Casimir bounds for spins 1 on a polyhedron of 6 triangles and 9 quadrilaterals

All 14 sites have spin s = 1. H = Σ J Sᵢ·Sⱼ over 27 bonds:
J = 1 on the path 1–2–…–14, 1–6, 1–12, 2–4, 2–6, 3–12, 4–13, 4–14, 5–10, 6–8, 7–12, 8–10, 9–12, 10–14, 11–14
Bound E₀, the lowest of its 4,782,969 energies, by splitting H into solvable pieces.

Bounds are rounded outwards (lower ones down, upper ones up). Gaps, the slack and its shares come from the printed numbers.

If H is a sum of pieces, E₀ is at least the sum of their lowest eigenvalues. S(A) sums the spins on the sites A, so S(A)² = Σ s(s+1) + 2Σ Sᵢ·Sⱼ. Two such spins of sizes a and b, coupled to c (written a ⊗ b → c), have S(A)·S(B) = [c(c+1) − a(a+1) − b(b+1)]/2. Images are under the 6 symmetries generated by (1 3)(4 6)(7 13)(8 14)(9 11) and (1 7)(2 8)(3 9)(4 10)(11 13).

Minimizing each bond, E₀ ≥ −27×1×(1 + 1) = −54. That would need S₁₂·S(1,3,7,9,11,13) = −6×2 = −12, below its minimum −7.

A star is a site with some of its neighbours. A linear program shares the couplings among stars:
  S₁₂·S(1,3,7,9,11,13) ≥ −1×(6 + 1) = −7
  S₂·S(1,3,4,6) ≥ −1×(4 + 1) = −5; likewise S₈·S(6,7,9,10) and S₁₄·S(4,10,11,13)
  S₄·S(3,5,13) ≥ −1×(3 + 1) = −4; likewise S₆·S(1,5,7) and S₁₀·S(5,9,11)
So E₀ ≥ −7 − 3×5 − 3×4 = −34. No weights do better: ⟨Sᵢ·Sⱼ⟩ = −1.5 on 1–2; −4/3 on 1–6, 4–5; −7/6 on 1–12; −1 on 2–4 (and images) obeys all such inequalities at this energy. But it makes S(1,2,6)² = 6 + 2×(−1.5 − 4/3 − 1) = −5/3, below its minimum 0.

Adding triangles:
  S₁₂·S(1,3,7,9,11,13) ≥ −1×(6 + 1) = −7
  S₅·S(4,6,10) ≥ −1×(3 + 1) = −4
  0.5 S(1,2,6)² ≥ 0; likewise S(2,3,4)², S(4,13,14)², S(6,7,8)², S(8,9,10)² and S(10,11,14)²
Subtract the squares' s(s+1) terms, 9×2 = 18. So E₀ ≥ −7 − 4 − 18 = −29. Bicliques such as S(1,3)·S(2,12) gain nothing.

Any state's mean energy bounds E₀ from above. A collinear state with 4, 6, 10, 12 down frustrates 1–2, 2–3, 7–8, 8–9, 11–14, 13–14 and gives −21×1 + 6×1 = −15. In a coupled state Sᵢ acts as gᵢS(A) (projection theorem), with g = 1 at first. Joining A to B adds the energy K times the product S(A)·S(B), where K = Σ J gᵢgⱼ over the bonds between them:
  Align S(1,3,7,9,11,13) to 6: g = 1/6.
  Align S(2,8,14) to 3: g = 1/3.
  Align S(4,6,10) to 3: g = 1/3.
  S(1,3,7,9,11,13) with S₁₂, 6 ⊗ 1 → 5: product (30 − 42 − 2)/2 = −7, K = 6×1×(1/6) = 1, energy −7; g scales by (42 − 7)/30 = 7/6 and −1/6.
  S(4,6,10) with S₅, 3 ⊗ 1 → 2: product (6 − 12 − 2)/2 = −4, K = 3×1×(1/3) = 1, energy −4; g scales by (12 − 4)/6 = 4/3 and −1/3.
  S(2,8,14) with S(4,5,6,10), 3 ⊗ 2 → 3: product (12 − 12 − 6)/2 = −3, K = 6×1×(1/3)×(4/9) = 8/9, energy −8/3; g scales by (12 − 3)/12 = 3/4 and 1/4.
  S(1,3,7,9,11,12,13) with S(2,4,5,6,8,10,14), 5 ⊗ 3 → 2: product (6 − 30 − 12)/2 = −18, K = 6×1×(7/36)×(1/4) + 6×1×(1/9)×(7/36) = 91/216, energy −91/12.
So E₀ ≤ −7 − 4 − 8/3 − 91/12 = −21.25, with S = 2.

method | certified E₀ | relative gap to −22.903
27 bonds | ≥ −54.000 | 136%
+ 196 stars | ≥ −34.000 | 48%
+ 6 triangles | ≥ −29.000 | 27%
+ 9 bicliques | ≥ −29.000 | 27%
+ mixtures of S(A)², S(B)², S(A)·S(B) on pairs, ≤ 6 connected sites, stars or bicliques (0.2 s) | ≥ −26.476 | 16%
SDP, ⟨O†O⟩ ≥ 0 for O linear in the spins (21 moments, <0.1 s) | ≥ −36.001 | 57%
SDP, O quadratic (772 moments, 1 s) | ≥ −23.801 | 3.9%
collinear | ≤ −15.000 | 35%
coupled | ≤ −21.250 | 7.2%
matrix-product state (80 multiplets kept, S = 2, 4 s) | ≤ −22.903 | 0

Uncertified ⟨Sᵢ·Sⱼ⟩, averaged over images, in the matrix-product state (coupled state in brackets): −0.953 (−0.875) on 1–2, −0.668 (−0.389) on 1–6, −1.107 (−1.167) on 1–12, −0.470 (−0.444) on 2–4, −1.240 (−1.333) on 4–5. The last split's slack, −22.903 + 29 = 6.097, divides among its pieces by how far their means in that state (from unrounded correlations) exceed their minima:
piece | mean | minimum | share with images
0.5 S(1,2,6)² | 0.91 | 0 | 90%
S₁₂·S(1,3,7,9,11,13) | −6.64 | −7 | 6%
S₅·S(4,6,10) | −3.72 | −4 | 5%
Rounding makes the shares total 101%.